16 free fermions in a polyomino of 16 squares

· A B C · ·
· D E F G H
I J K L M ·
· N O P · ·

A to P are unit squares. Spinless fermions fill the lowest 16 levels λₙ of the continuum −∇² in their union, which has hard walls. Bound each level and the total energy. What would spin change?

Bounds are rounded outwards (lower ones down, upper ones up). Gaps and percentages come from the printed bounds.

With area 16, the Li–Yau bound on the sum is 2π×16²/16 ≥ 100.5. Cutting the region into rectangles, and freeing each side that isn't entirely wall, lowers every level. A rectangle's levels are π² times the sum of (half-waves/length)² along x and y:

piece | size | hard on | levels/π²
ABCDEFJKLNOP | 3×4 | bottom, top | 0 + (1/4)² = 1/16; (1/3)² + (1/4)² = 25/144; 0 + (1/2)² = 1/4; (1/3)² + (1/2)² = 13/36; (2/3)² + (1/4)² = 73/144; 0 + (3/4)² = 9/16; (1/3)² + (3/4)² = 97/144; (2/3)² + (1/2)² = 25/36; 0 + 1 = 1; (2/3)² + (3/4)² = 145/144; 1 + (1/4)² = 17/16; (1/3)² + 1 = 10/9; 1 + (1/2)² = 5/4; too high: (2/3)² + 1 = 13/9
GM | 1×2 | bottom, top | 0 + (1/2)² = 1/4; 0 + 1 = 1; 1 + (1/2)² = 5/4; too high: 1 + 1 = 2
H | 1×1 | right, bottom, top | (1/2)² + 1 = 5/4; too high: (3/2)² + 1 = 13/4
I | 1×1 | left, bottom, top | (1/2)² + 1 = 5/4; too high: (3/2)² + 1 = 13/4

Hard partitions raise every level:

piece | size | levels/π²
ABCDEFJKLNOP | 3×4 | (1/3)² + (1/4)² = 25/144; (1/3)² + (1/2)² = 13/36; (2/3)² + (1/4)² = 73/144; (1/3)² + (3/4)² = 97/144; (2/3)² + (1/2)² = 25/36; (2/3)² + (3/4)² = 145/144; 1 + (1/4)² = 17/16; (1/3)² + 1 = 10/9; 1 + (1/2)² = 5/4; (2/3)² + 1 = 13/9; 1 + (3/4)² = 25/16; (1/3)² + (5/4)² = 241/144; (4/3)² + (1/4)² = 265/144; 1 + 1 = 2; too high: (2/3)² + (5/4)² = 289/144
GM | 1×2 | 1 + (1/2)² = 5/4; 1 + 1 = 2; too high: 1 + (3/2)² = 13/4
H, I | 1×1 | 1 + 1 = 2; too high: 1 + 2² = 5

Crouzeix–Raviart levels μₙ on triangles of diameter at most h give 1/λₙ ≤ 1/μₙ + (0.1893h)² (Liu). This proves λ₁₈ ≥ 18.8, which lets the Lehmann–Goerisch method turn 17 piecewise polynomial Ritz functions into lower bounds. Level by level, there are four lower bounds and two upper ones:

n | ≥ cut | ≥ enclosing 6×4 box | ≥ Liu | ≥ Lehmann | ≤ Ritz | ≤ partitioned
1 | 0.61 | 0.89 | 1.42 | 1.43822 | 1.43823 | 1.72
2 | 1.71 | 1.71 | 3.42 | 3.44344 | 3.44346 | 3.57
3 | 2.46 | 2.74 | 3.58 | 3.61599 | 3.61601 | 5.01
4 | 2.46 | 3.08 | 5.90 | 5.96825 | 5.96828 | 6.65
5 | 3.56 | 3.56 | 6.39 | 6.45316 | 6.45319 | 6.86
6 | 5.00 | 4.93 | 6.75 | 6.80168 | 6.80169 | 9.94
7 | 5.55 | 5.00 | 9.11 | 9.24889 | 9.24896 | 10.49
8 | 6.64 | 5.82 | 9.70 | 9.81372 | 9.81375 | 10.97
9 | 6.85 | 6.64 | 10.43 | 10.55073 | 10.55080 | 12.34
10 | 9.86 | 6.85 | 11.15 | 11.28133 | 11.28140 | 12.34
11 | 9.86 | 7.47 | 11.79 | 11.96747 | 11.96756 | 14.26
12 | 9.93 | 8.01 | 13.36 | 13.54053 | 13.54063 | 15.43
13 | 10.48 | 9.32 | 14.25 | 14.47454 | 14.47470 | 16.52
14 | 10.96 | 9.93 | 14.87 | 15.09937 | 15.09954 | 18.17
15 | 12.33 | 10.14 | 15.65 | 15.91595 | 15.91625 | 19.74
16 | 12.33 | 10.48 | 16.21 | 16.42225 | 16.42340 | 19.74

Below, bracketing sums the cut and partitioned columns, and the finer Liu row and the last row sum theirs. The other rows are separate runs. Rows with a polynomial degree use Lehmann–Goerisch and Ritz, on meshes that are plain or graded towards the re-entrant corners. Liu's totals are compared with the last upper bound.

method | size | total ≥ | total ≤ | gap/upper | time
bracketing | 4 and 4 pieces | 110 | 184 | 40% | –
Liu, h = 0.50 | 364 edges | 131.9 | – | 15% | 40 ms
Liu, h = 0.13 | 6064 edges | 153.9 | – | 1.4% | 0.8 s
degree 2 | 109 functions | no bound, as Ritz value 17 is 19.44 | 163.7 | – | 7 ms
degree 3 | 259 functions | 153.1 | 156.8 | 2.4% | 30 ms
degree 3, graded | 769 functions | 154.8 | 156.4 | 1.0% | 70 ms
degree 5, graded | 3651 functions | 156.0355 | 156.0379 | 0.0015% | 0.4 s

With spin ½, the 16 particles can share orbitals.

up, down | lower | upper | share of the polarized energy
15, 1 | 141.05 | 141.06 | 90%
14, 2 | 128.57 | 128.58 | 82%
13, 3 | 117.09 | 117.10 | 75%
12, 4 | 108.58 | 108.59 | 70%
11, 5 | 101.50 | 101.51 | 65%
10, 6 | 96.336 | 96.337 | 62%
9, 7 | 94.303 | 94.305 | 60%
8, 8 | 93.566 | 93.568 | 60%